The vorticity at which a superconducting ring nucleates in a uniform field

The linearized Ginzburg–Landau operator H = (−i∇ − A)² acts on the continuum ring 1/3 < r < 1, with ∂ψ/∂r = 0 at r = 1/3 and ∂ψ/∂r = −2ψ at r = 1. The field is B = 4, in the hole too, plus a line of 2/3 flux quanta at the centre, so A_φ = (2/3)/r + 2r. Which angular factor e^(imφ) has the lowest level E, and what is E?

Bounds, including those on the potential, are rounded outwards (lower ones down, upper ones up). Gaps come from the printed numbers.

The enclosed flux is Φ = 2/3 + 2r² quanta, and sector m has the potential (m − Φ)²/r². Since 8/9 ≤ Φ ≤ 8/3, any m < 0 or m > 3 has a higher potential everywhere than the nearer of those two, and can't be lowest. Put r = 1/3 + (2/3)x and call the radial function f(x). For f > 0 obeying the boundary conditions, a sector's lowest level lies within the range of Hf/f (Barta). When its numerator and denominator are expanded in x^j(1 − x)^(n − j), with n the larger degree, Hf/f is a weighted mean of the ratios of their coefficients. Numerical solutions suggest separating the sectors at 4.4.

The potential alone exceeds 5.3 for m = 0.

m = 1: Hf = [−(81 + 324x + 324x²)f″ − (162 + 324x)f′ + (4 − 64x + 192x² + 512x³ + 256x⁴)f]/(36 + 144x + 144x²), with f′(1) = −(4/3)f(1) and f′(0) = 0.
  f = 6 − 5x² + 2x³, f′ = −10x + 6x²,
  Hf/f = (417 + 1752x + 1376x² − 1216x³ + 224x⁴ − 1088x⁵ − 128x⁶ + 256x⁷)/(108 + 432x + 342x² − 324x³ − 216x⁴ + 144x⁵).
The ratios are 417/108 ≈ 3.86, 4671/1188 ≈ 3.93, 20645/5202 ≈ 3.97, 46539/11646 ≈ 4.00, 58755/14328 ≈ 4.10, 41085/9720 ≈ 4.23, 13815/3402 ≈ 4.06, 1593/486 ≈ 3.28, all below 4.4.

m = 2: Hf = [−(81 + 324x + 324x²)f″ − (162 + 324x)f′ + (400 − 640x − 384x² + 512x³ + 256x⁴)f]/(36 + 144x + 144x²).
  f = 13 + 18x² − 65x³ + 98x⁴ − 107x⁵ + 81x⁶ − 36x⁷ + 7x⁸, f′ = 36x − 195x² + 392x³ − 535x⁴ + 486x⁵ − 252x⁶ + 56x⁷,
  Hf/f = (1142 + 2887x + 20787x² − 56256x³ + 76192x⁴ + 25888x⁵ − 205624x⁶ + 221920x⁷ − 90056x⁸ + 11712x⁹ − 192x¹⁰ − 2816x¹¹ + 896x¹²)/(234 + 936x + 1260x² + 126x³ − 1620x⁴ + 450x⁵ + 810x⁶ − 2520x⁷ + 3366x⁸ − 2088x⁹ + 504x¹⁰).
The ratios are 1142/234 ≈ 4.88, 16591/3744 ≈ 4.43, 127916/27000 ≈ 4.74, 561639/115686 ≈ 4.85, 1546948/326484 ≈ 4.74, 2961822/637434 ≈ 4.65, 4137736/882432 ≈ 4.69, 4186902/872226 ≈ 4.80, 2969718/610452 ≈ 4.86, 1427571/295110 ≈ 4.84, 450828/93636 ≈ 4.81, 85347/17496 ≈ 4.88, 6480/1458 ≈ 4.44, all above 4.4.

m = 3: Hf = [−(81 + 324x + 324x²)f″ − (162 + 324x)f′ + (1444 − 1216x − 960x² + 512x³ + 256x⁴)f]/(36 + 144x + 144x²).
  f = 4 + x² − 2x³, f′ = 2x − 6x²,
  Hf/f = (2807 − 2432x + 584x² + 1888x³ + 1248x⁴ + 1216x⁵ − 384x⁶ − 256x⁷)/(72 + 288x + 306x² + 36x³ − 72x⁴ − 144x⁵).
The ratios are 2807/72 ≈ 38.99, 17217/792 ≈ 21.74, 44939/3546 ≈ 12.67, 66573/8406 ≈ 7.92, 64245/11412 ≈ 5.63, 44595/8748 ≈ 5.10, 21321/3402 ≈ 6.27, 4671/486 ≈ 9.61, all above 4.4.

So the ground state has m = 1. Polynomials fitted to flatten Hf/f about the numerical energies, checked exactly, for it and for m = 2, which lies about 0.790 higher:
degree | E ≥ | E ≤ | m = 2 level ≥ | ≤ | E's gap/splitting | seconds
3 | 3.69 | 4.13 | 3.0 | 11.0 | 0.56 | 0.007
4 | 3.91 | 4.02 | 3.4 | 6.5 | 0.14 | 0.009
6 | 3.953 | 3.967 | 4.53 | 5.00 | 0.018 | 0.01
8 | 3.95959 | 3.96022 | 4.721 | 4.781 | 8.0e-4 | 0.02
11 | 3.9599088 | 3.9599166 | 4.7486 | 4.7509 | 9.9e-6 | 0.02

The candidate sectors' lowest levels are about 8.965 (m = 0), 3.960 (m = 1), 4.750 (m = 2) and 9.599 (m = 3). The commutator bound H ≥ B would claim 4, which is false here: it omits a boundary term.

The lowest sector as B is scaled, with the flux line fixed:
factor | m | lower | upper
0.3 | 1 | 3.2056 | 3.2057
0.55 | 1 | 3.2714 | 3.2716
0.85 | 1 | 3.6513 | 3.6514
1 | 1 | 3.9599 | 3.9600
1.1 | 1 | 4.2079 | 4.2080